Ising model on the two-sublattice bcc lattice, with J₁, J₂, J₂′, J₃, J₃′ and J₄

The infinite two-sublattice bcc lattice consists of the integer points (x, y, z) with all three coordinates even (type A) or all odd (type B), with metric R² = x² + y² + z². Each site has a spin σ = ±1, and H = Σ J σᵢσⱼ, counting each pair once, with couplings labelled by symmetry class.

class | R² | example | pairs per site
1 | 3 | (0,0,0) to (1,1,1), A–B | 4
2 | 4 | (0,0,0) to (2,0,0), A–A | 3/2
2′ | 4 | (−1,1,1) to (1,1,1), B–B | 3/2
3 | 8 | (0,0,0) to (2,2,0), A–A | 3
3′ | 8 | (−1,−1,1) to (1,1,1), B–B | 3
4 | 11 | (0,0,0) to (3,1,1), A–B | 12

Bound the ground-state energy per site, E₀, for (J₁, J₂, J₂′, J₃, J₃′, J₄) = (8, 7, −3, 2, −2, −1), (12, 3, 8, 2, 11, 2), (3, 1, 3, −2, 2, −1) and (−10, −1, 5, 4, 4, 2).

With spatial averages C = ⟨σᵢσⱼ⟩, the energy per site is E = 4J₁C₁ + (3/2)J₂C₂ + (3/2)J₂′C₂′ + 3J₃C₃ + 3J₃′C₃′ + 12J₄C₄. An inequality that holds in every state of a small cluster can be averaged over all the cluster's symmetry images. That makes it a linear constraint on these moments in any configuration, periodic or not. Below, a, b, c, … are the values on a cluster's sites, in order, and brackets give the classes of their pairs. Each step adds a constraint that the last optimum violates, and minimizes E again. The steps were picked from a wider search, with the final certificate known.

For (8, 7, −3, 2, −2, −1), E = 32C₁ + (21/2)C₂ − (9/2)C₂′ + 6C₃ − 6C₃′ − 12C₄. Term by term, E ≥ −71 at the moments (C₁, C₂, C₂′, C₃, C₃′, C₄) = (−1, −1, 1, −1, 1, 1).
On the triangle a (0,0,0), b (2,0,0), c (1,1,1) [ac, bc in class 1; ab in 2], ⟨(a+b+c)²⟩ = 3 + 4C₁ + 2C₂ ≥ 1, as the sum is odd, so L₁ = 1 + 2C₁ + C₂ ≥ 0. It was −2 at the last optimum; now linear programming gives E ≥ −50 at (−1, 1, 1, −1, 1, 1).
On the right triangle a (0,0,0), b (1,−1,1), c (3,1,1) [ab in 1; bc in 3′; ac in 4], (a+b−c)² ≥ 1 gives L₂ = 1 + C₁ − C₃′ − C₄ ≥ 0. It was −2; now E ≥ −38 at (−1, 1, 1, −1, −1, 1).
On (0,0,0), (1,1,1), (3,1,1) [ab in 1; bc in 2′; ac in 4], (a+b−c)² ≥ 1 gives L₃ = 1 + C₁ − C₂′ − C₄ ≥ 0. It was −2; now E ≥ −29 at (−1, 1, −1, −1, −1, 1).
On (2,0,0), (0,2,0), (0,0,2) [all pairs in class 3], (a+b+c)² ≥ 1 gives L₄ = 1 + 3C₃ ≥ 0. It was −2; now E ≥ −25 at (−1, 1, −1, −1/3, −1, 1).
On (0,−2,0), (−2,0,0), (1,1,1) [ab in 3; ac, bc in 4], (a+b−c)² ≥ 1 gives L₅ = 1 + C₃ − 2C₄ ≥ 0. It was −4/3; now E ≥ −24 at (−1, 1, −1/3, −1/3, −1/3, 1/3).
On (0,0,0), (2,2,0), (1,1,1) [ac, bc in 1; ab in 3], (a+b+c)² ≥ 1 gives L₆ = 1 + 2C₁ + C₃ ≥ 0. It was −4/3; now E ≥ −71/3 at (−1/3, −1/3, 1/3, −1/3, 1/3, 1/3).
On a (0,0,0), b (2,0,0), c (0,2,0), d (2,2,0), e (1,1,1) [ae, be, ce, de in 1; ab, ac, bd, cd in 2; ad, bc in 3], ⟨(a+b+c+d+e)²⟩ = 5 + 8C₁ + 8C₂ + 4C₃ ≥ 1, so L₇ = 1 + 2C₁ + 2C₂ + C₃ ≥ 0. It was −2/3; now E ≥ −22 at (−1/2, 0, 0, 0, 0, 1/2).
On a (1,1,−1), b (0,0,0), c (0,2,0), d (1,1,1), e (3,1,1) [ab, ac, bd, cd in 1; bc in 2; ad, de in 2′; ae in 3′; be, ce in 4], ⟨(a+b+c+d−e)²⟩ = 5 + 8C₁ + 2C₂ − 2C₃′ − 4C₄ ≥ 1, so L₈ = 2 + 4C₁ + C₂ − C₃′ − 2C₄ ≥ 0. It was −1; now E ≥ −41/2 at (−1/2, 0, 1, 0, 1, −1/2).
The certificate is E + 41/2 = 2L₂ + 2L₃ + (11/4)L₆ + (13/4)L₇ + 4L₈ + (5/2)(1 − C₂′), in which no term is negative. From above, a search of periodic cells suggests σ = −1 only at (0,0,0), (2,0,0), (0,2,0), with periods (2,2,2), (2,−2,2), (−2,2,2) (8-site cell). Per cell 24 of 32, 6 of 12, 0 of 12, 12 of 24, 0 of 24 and 72 of 96 pairs are antiparallel, which matches the optimum, so E₀ = −41/2.
Relative to the ordering energy (a uniformly random configuration’s energy minus this one’s), 41/2, the gap went 246%, 144%, 85%, 41%, 22%, 17%, 15%, 7.3%, 0, and dropping one constraint reopens it to 3.3% (L₃), 8.9% (L₆), 12% (L₇) or 7.3% (L₈). Dropping just L₂ costs nothing. For general couplings the multipliers are 3J₃ − 2J₁ − 3J₃′ − 6J₄ on L₂, 3J₃ + 3J₃′ − 2J₁ − 18J₄ on L₃, (4J₁ − 3J₂ + 6J₃ + 12J₄)/4 on L₆, (3J₂ + 6J₃ − 4J₁ − 12J₄)/4 on L₇, 2J₁ − 3J₃ + 6J₄ on L₈ and (4J₁ − 3J₂′ − 6J₃ − 6J₃′ + 36J₄)/2 on (1 − C₂′). Varying J₂ alone, the proof holds for 8/3 ≤ J₂ ≤ 32/3. Below 8/3 the structure is beaten by σ = +1 on type A and σ = −1 on type B, with moments (−1, 1, 1, 1, 1, −1).

For (12, 3, 8, 2, 11, 2), E = 48C₁ + (9/2)C₂ + 12C₂′ + 6C₃ + 33C₃′ + 24C₄. With L₁ to L₈, E ≥ −213/2 at (−1, 1, −1, 1, −1, −1).
On a (1,1,−1), b (0,0,0), c (2,0,0), d (1,−1,1), e (−1,1,1) [ab, ac, bd, be, cd in 1; bc in 2; ad, ae, de in 3′; ce in 4], ⟨(a+b+c+d+e)²⟩ = 5 + 10C₁ + 2C₂ + 6C₃′ + 2C₄ ≥ 1, so L₉ = 2 + 5C₁ + C₂ + 3C₃′ + C₄ ≥ 0. It was −6; now E ≥ −569/10 at (1/5, 1, −1, −1/3, −1, −1).
On a (1,1,−1), b (0,−2,0), c (−2,0,0), d (−1,1,1), e (1,1,1) [cd in 1; ae, de in 2′; bc in 3; ad in 3′; ab, ac, bd, be, ce in 4], ⟨(a+b+c+d+e)²⟩ = 5 + 2C₁ + 4C₂′ + 2C₃ + 2C₃′ + 10C₄ ≥ 1, so L₁₀ = 2 + C₁ + 2C₂′ + C₃ + C₃′ + 5C₄ ≥ 0. It was −92/15; now E ≥ −77/2 at (−1/18, 1, −1, −1/3, −1, 5/18).
On a (1,1,−1), b (0,0,0), c (2,2,0), d (−1,1,1), e (1,1,1) [ab, ac, bd, be, ce in 1; ae, de in 2′; bc in 3; ad in 3′; cd in 4], ⟨(a+b+c+d+e)²⟩ = 5 + 10C₁ + 4C₂′ + 2C₃ + 2C₃′ + 2C₄ ≥ 1, so L₁₁ = 2 + 5C₁ + 2C₂′ + C₃ + C₃′ + C₄ ≥ 0. It was −4/3; now E ≥ −69/2 at (0, 1, −1, 1, −1, 0).
On the centred tetrahedron a (−1,−1,−1), b (1,1,−1), c (0,0,0), d (1,−1,1), e (−1,1,1) [ac, bc, cd, ce in 1; ab, ad, ae, bd, be, de in 3′], ⟨(a+b+c+d+e)²⟩ = 5 + 8C₁ + 12C₃′ ≥ 1, so L₁₂ = 1 + 2C₁ + 3C₃′ ≥ 0. It was −2; now E ≥ −51/2 at (−1/2, 1, 0, 1, 0, −1/2).
The certificate is E + 51/2 = (9/2)L₉ + (27/8)L₁₀ + (21/8)L₁₁ + (9/2)L₁₂. Take σ = +1 only at (1,1,1), (1,3,1), (1,1,3), with periods (2,2,2), (2,−2,2), (−2,2,2) (8-site cell). Per cell 24 of 32, 0 of 12, 6 of 12, 0 of 24, 12 of 24 and 72 of 96 pairs are antiparallel, which matches the optimum, so E₀ = −51/2.
Relative to the ordering energy, 51/2, the gap went 318%, 123%, 51%, 35%, 0, and dropping one constraint reopens it to 31% (L₉), 68% (L₁₀), 30% (L₁₁) or 35% (L₁₂). The simpler choice of σ = −1 only where y − z ≡ 0 mod 4 (4-site cell) has moments (0, −1/3, −1/3, −1/3, −1/3, 0), so the certificate's nonzero terms are L₉ = 2/3, L₁₀ = 2/3 and L₁₁ = 2/3, and it lies (9/2)·(2/3) + (27/8)·(2/3) + (21/8)·(2/3) = 7 above the lower bound.

For (3, 1, 3, −2, 2, −1), E = 12C₁ + (3/2)C₂ + (9/2)C₂′ − 6C₃ + 6C₃′ − 12C₄. With L₁ to L₁₂, E ≥ −126/5 at (−1/5, 3/5, −1, 1, −1/5, 1).
On (−2,0,0), (0,2,0), (1,1,1) [bc in 1; ab in 3; ac in 4], (b+c−a)² ≥ 1 gives L₁₃ = 1 + C₁ − C₃ − C₄ ≥ 0. It was −6/5; now E ≥ −18 at (1/4, −1, −1, 1/2, −1/2, 3/4).
On (0,0,0), (3,1,1), (1,3,1) [bc in 3′; ab, ac in 4], (b+c−a)² ≥ 1 gives L₁₄ = 1 + C₃′ − 2C₄ ≥ 0. It was −1; now E ≥ −255/16 at (−1/8, −5/8, −1, 1/2, −1/4, 3/8).
On (0,0,0), (−1,1,1), (1,1,1) [ab, ac in 1; bc in 2′], (a+b+c)² ≥ 1 gives L₁₅ = 1 + 2C₁ + C₂′ ≥ 0. It was −1/4; now E ≥ −63/4 at (0, −5/6, −1, 2/3, −1/3, 1/3).
On (0,0,0), (0,2,0), (3,1,1) [ab in 2; ac, bc in 4], (a+b−c)² ≥ 1 gives L₁₆ = 1 + C₂ − 2C₄ ≥ 0. It was −1/2; now E ≥ −15 at (0, −1/3, −1, 2/3, −1/3, 1/3).
On (1,−1,1), (−1,1,1), (1,1,1) [ac, bc in 2′; ab in 3′], (a+b+c)² ≥ 1 gives L₁₇ = 1 + 2C₂′ + C₃′ ≥ 0. It was −4/3; now E ≥ −93/7 at (−2/7, −1/7, −3/7, 2/7, −1/7, 3/7).
On a (−1,1,−1), b (0,0,0), c (2,0,0), d (0,2,0), e (2,2,0), f (−1,1,1), g (1,1,1) [ab, ad, bf, bg, cg, df, dg, eg in 1; bc, bd, ce, de in 2; af, fg in 2′; be, cd in 3; ag in 3′; ac, ae, cf, ef in 4], ⟨(a+b−c+d−e+f+g)²⟩ = 7 + 8C₁ + 4C₂′ − 4C₃ + 2C₃′ − 8C₄ ≥ 1, so L₁₈ = 3 + 4C₁ + 2C₂′ − 2C₃ + C₃′ − 4C₄ ≥ 0. It was −10/7; now E ≥ −11 at (0, −1, −1/3, 1, −1/3, 0).
The certificate is E + 11 = (5/4)L₁₂ + (5/2)L₁₃ + (5/4)L₁₆ + (1/2)L₁₇ + (7/4)L₁₈ + (1/4)(1 + C₂). Take σ = −1 only at (0,0,0), (1,1,1), (1,3,1), (0,2,2), with periods (2,0,2), (2,0,−2), (0,4,0) (8-site cell). Per cell 16 of 32, 12 of 12, 8 of 12, 0 of 24, 16 of 24 and 48 of 96 pairs are antiparallel, which matches the optimum, so E₀ = −11.
Relative to the ordering energy, 11, the gap went 129%, 64%, 45%, 43%, 36%, 21%, 0, and dropping one constraint reopens it to 9.1% (L₁₂), 1.1% (L₁₃), 5.7% (L₁₆) or 21% (L₁₈). Dropping just L₁₇ costs nothing. As C₁ = −L₁₃ − (1/2)L₁₆ − (1/2)L₁₇ + (1/2)L₁₈ + (1/2)(1 + C₂), any configuration within ε of E₀ has −ε ≤ C₁ ≤ 2ε.

For (−10, −1, 5, 4, 4, 2), E = −40C₁ − (3/2)C₂ + (15/2)C₂′ + 12C₃ + 12C₃′ + 24C₄. With L₁ to L₁₈, E ≥ −338/5 at (1, 1, 1, −1/3, −1, −11/15).
On the sites of L₆, (a+b−c)² ≥ 1 gives L₁₉ = 1 − 2C₁ + C₃ ≥ 0. It was −4/3; now E ≥ −58 at (1, 1, 1, 1, −1, −1).
On a (1,1,−1), b (0,−2,0), c (−2,0,0), d (0,0,0), e (1,1,1) [ad, de in 1; bd, cd in 2; ae in 2′; bc in 3; ab, ac, be, ce in 4], ⟨(a+b+c−d+e)²⟩ = 5 − 4C₁ − 4C₂ + 2C₂′ + 2C₃ + 8C₄ ≥ 1, so L₂₀ = 2 − 2C₁ − 2C₂ + C₂′ + C₃ + 4C₄ ≥ 0. It was −4; now E ≥ −55 at (1, −1, 1, 1, −1, −1).
On a (1,1,−1), b (0,0,0), c (2,0,0), d (0,2,0), e (1,−1,1), f (−1,1,1), g (1,1,1), k (0,0,2) [ab, ac, ad, be, bf, bg, ce, cg, df, dg, ek, fk, gk in 1; bc, bd, bk in 2; ag, eg, fg in 2′; cd, ck, dk in 3; ae, af, ef in 3′; ak, cf, de in 4], ⟨(a−b−c−d+e+f+2g−k)²⟩ = 11 − 34C₁ + 6C₂ + 12C₂′ + 6C₃ + 6C₃′ − 6C₄ ≥ 1, so L₂₁ = 5 − 17C₁ + 3C₂ + 6C₂′ + 3C₃ + 3C₃′ − 3C₄ ≥ 0. It was −6; now E ≥ −1556/37 at (27/37, −77/111, 1, 1, −91/111, −109/111).
On the centred octahedron a (1,1,−1), b (1,−1,1), c (−1,1,1), d (1,1,1), e (3,1,1), f (1,3,1), g (1,1,3) [ad, bd, cd, de, df, dg in 2′; ab, ac, ae, af, bc, be, bg, cf, cg, ef, eg, fg in 3′; ag, bf, ce in a further class 6′, with R² = 16], ⟨(a+b+c−d+e+f+g)²⟩ = 7 − 12C₂′ + 24C₃′ + 6C₆′ ≥ 1, so 1 − 2C₂′ + 4C₃′ + C₆′ ≥ 0. On a (1,1,−1), b (0,0,0), c (2,0,0), d (0,2,0), e (2,2,0), f (1,1,1), g (1,1,3) [ab, ac, ad, ae, bf, cf, df, ef in 1; bc, bd, ce, de in 2; af, fg in 2′; be, cd in 3; bg, cg, dg, eg in 4; ag in 6′], ⟨(b+c+d+e+g−a−f)²⟩ = 7 − 16C₁ + 8C₂ + 4C₃ + 8C₄ − 2C₆′ ≥ 1, so 3 − 8C₁ + 4C₂ + 2C₃ + 4C₄ − C₆′ ≥ 0. Adding these two cancels C₆′ and leaves 4 − 8C₁ + 4C₂ − 2C₂′ + 2C₃ + 4C₃′ + 4C₄ ≥ 0, or L₂₂ = 2 − 4C₁ + 2C₂ − C₂′ + C₃ + 2C₃′ + 2C₄ ≥ 0. It was −656/111; now E ≥ −170/7 at (4/7, 1, 13/21, 1/7, −5/7, 2/21).
On a (0,0,−2), b (1,1,−1), c (0,−2,0), d (−2,0,0), e (0,0,0), f (1,−1,1), g (−1,1,1), k (1,1,1) [ab, be, cf, dg, ef, eg, ek in 1; ae, ce, de in 2; bk, fk, gk in 2′; ac, ad, cd in 3; bf, bg, fg in 3′; af, ag, ak, bc, bd, cg, ck, df, dk in 4], ⟨(a+b+c+d−2e+f+g+k)²⟩ = 11 − 10C₁ − 12C₂ + 6C₂′ + 6C₃ + 6C₃′ + 18C₄ ≥ 1, so L₂₃ = 5 − 5C₁ − 6C₂ + 3C₂′ + 3C₃ + 3C₃′ + 9C₄ ≥ 0. It was −20/7; now E ≥ −22 at (1, 1, 1, 1, 0, 0).
The certificate is E + 22 = (3/10)L₁₉ + (63/20)L₂₀ + (9/10)L₂₁ + (69/20)L₂₂ + (4/5)L₂₃. Take σ = −1 only where y − z ≡ 0, 2 mod 8 (8-site cell). Per cell 8 of 32, 4 of 12, 4 of 12, 12 of 24, 12 of 24 and 56 of 96 pairs are antiparallel, and the moments are (1/2, 1/3, 1/3, 0, 0, −1/6), so E₀ = −22.
Relative to the ordering energy, 22, the gap went 207%, 164%, 150%, 91%, 10%, 0, and dropping one constraint reopens it to 1.1% (L₁₉), 25% (L₂₀), 46% (L₂₁), 91% (L₂₂) or 10% (L₂₃). The simpler choice of σ = −1 only where y − z ≡ 0 mod 4 (4-site cell) has moments (0, −1/3, −1/3, −1/3, −1/3, 0), so the certificate's nonzero terms are L₁₉ = 2/3, L₂₀ = 2, L₂₂ = 2/3 and L₂₃ = 4, and it lies (3/10)·(2/3) + (63/20)·2 + (69/20)·(2/3) + (4/5)·4 = 12 above the lower bound.

The searches whose results were kept took 2 s.